(A + E)⊗e pseudo-Jahn–Teller model with anharmonicity: lowest level of a sector

A level |s⟩ (σz = −1) and two degenerate levels |i⟩ (σz = +1) are mixed by two degenerate vibrations aᵢ. Their number of quanta, N = Σaᵢ†aᵢ, has no cut-off, and in units of one quantum
H = N + 0.1σz + 0.25N(N − 1) + 0.2Σᵢ(|s⟩⟨i| + |i⟩⟨s|)(aᵢ + aᵢ†).
Enclose the lowest energy E among the states that H connects to |s⟩ with no quanta.

Bounds are rounded outwards (lower ones down, upper ones up). Gaps, misses and percentage errors come from the printed numbers.

Rotations and reflections leave one state for each N: (Σaᵢ†²)ʲ on the starting state for N = 2j, and Σaᵢ†|i⟩⟨s| on that for N = 2j+1. Raising an |s⟩ state gives Σaᵢaᵢ† = N + 2 as the squared norm, and lowering it gives N. In this chain d(n) = ⟨n|H|n⟩ and β(n) = ⟨n−1|H|n⟩², counting sites from 0.
d(2j) = 2j − 0.1 + 0.25(2j)(2j−1) = j² + 1.5j − 0.1, β(2j) = 0.04(2j).
d(2j+1) = (2j+1) + 0.1 + 0.25(2j+1)(2j) = j² + 2.5j + 1.1, β(2j+1) = 0.04(2j+2).
Thus d = −0.1, 1.1, 2.4, 4.6, 6.9, 10.1, 13.4, 17.6, … and β = 0, 0.08, 0.08, 0.16, 0.16, 0.24, 0.24, 0.32, ….

For any weight q > 0, a link can lower the energy by at most qψ(n)² + (β/q)ψ(n−1)², by a completed square. So H ≥ diag R, with R(n) = d(n) − q(n) − β(n+1)/q(n+1) and q(0) = 0. The weights q(2j) = 0.5(2j) and q(2j+1) = 0.5(2j+2) give
R(2j) = j² + 1.5j − 0.1 − 0.5(2j) − 0.08 = j² + 0.5j − 0.18,
R(2j+1) = j² + 2.5j + 1.1 − 0.5(2j+2) − 0.08 = j² + 1.5j + 0.02.
So R = −0.18, 0.02, 1.32, 2.52, 4.82, … and E ≥ R(0) = −0.18.

Now keep sites 0 to 3 exact. For the tail, q(2j) = 2j and q(2j+1) = 2j+2 give
R(2j) = j² + 1.5j − 0.1 − 2j − 0.04 = j² − 0.5j − 0.14,
R(2j+1) = j² + 2.5j + 1.1 − (2j+2) − 0.04 = j² + 0.5j − 0.94.
Beyond site 3, R(n) ≥ R(4) = 2.86 ≥ x = −0.165, so there the pivots of H − x, eliminated inwards by p(n) = d(n) − x − β(n+1)/p(n+1), are at least q(n). From q(4) = 4, rounding down:
p(3): 4.765 − 0.16/4 → 4.725
p(2): 2.565 − 0.16/4.725 → 2.5311
p(1): 1.265 − 0.08/2.5311 → 1.2333
p(0): 0.065 − 0.08/1.2333 → 0.0001
All are positive, so E ≥ −0.165. The state ψ = (100, −23, 3) has Σψ² = 10538 and Σdψ² = −1000 + 581.9 + 21.6 = −396.5, and the links subtract 2(2300√0.08 + 69√0.08) ≥ 1340.1, so ⟨H⟩ ≤ (−396.5 − 1340.1)/10538 ≤ −0.1647.

The coupling lowers the level by S = d(0) − E ≈ 0.0649. Each row is a separate certificate, whose pivots keep more digits than the worked ones.
last site kept | lower (pivots) | upper (chain cut there) | gap/S | time
1 | −0.1653 | −0.1633 | 0.031 | 4 ms
2 | −0.164873 | −0.164847 | 4.0e-4 | 3 ms
3 | −0.16486869 | −0.16486850 | 2.9e-6 | 3 ms
4 | −0.1648686089 | −0.1648686082 | 1.1e-8 | 3 ms

The bound −0.18 misses by 23% of S, of which 72% is ⟨R⟩ − R(0) and 28% the dropped squares. Uncertified, ⟨N⟩ ≈ 0.0512 and ⟨σz⟩ ≈ −0.900.

Second-order perturbation theory about site 0 gives −0.1 − 0.08/1.2 ≈ −0.16667, which is too low by 2.8% of S. Fourth order adds (0.08/1.2²)(0.08/1.2 − 0.08/2.5) ≈ 0.00193, and the sum, −0.16474, is too high by 0.20% of S.

With the couplings scaled by λ, new round weights, and the miss and S taken from each row's upper bound:
λ | bound from the least R | E | its miss/S
0.25 | −0.105000 | [−0.104160, −0.104159] | 20%
0.5 | −0.12000 | [−0.11655, −0.11654] | 21%
1.5 | −0.24400 | [−0.24158, −0.24157] | 1.7%
2 | −0.35000 | [−0.34245, −0.34244] | 3.1%
3 | −0.6625 | [−0.6014, −0.6013] | 12%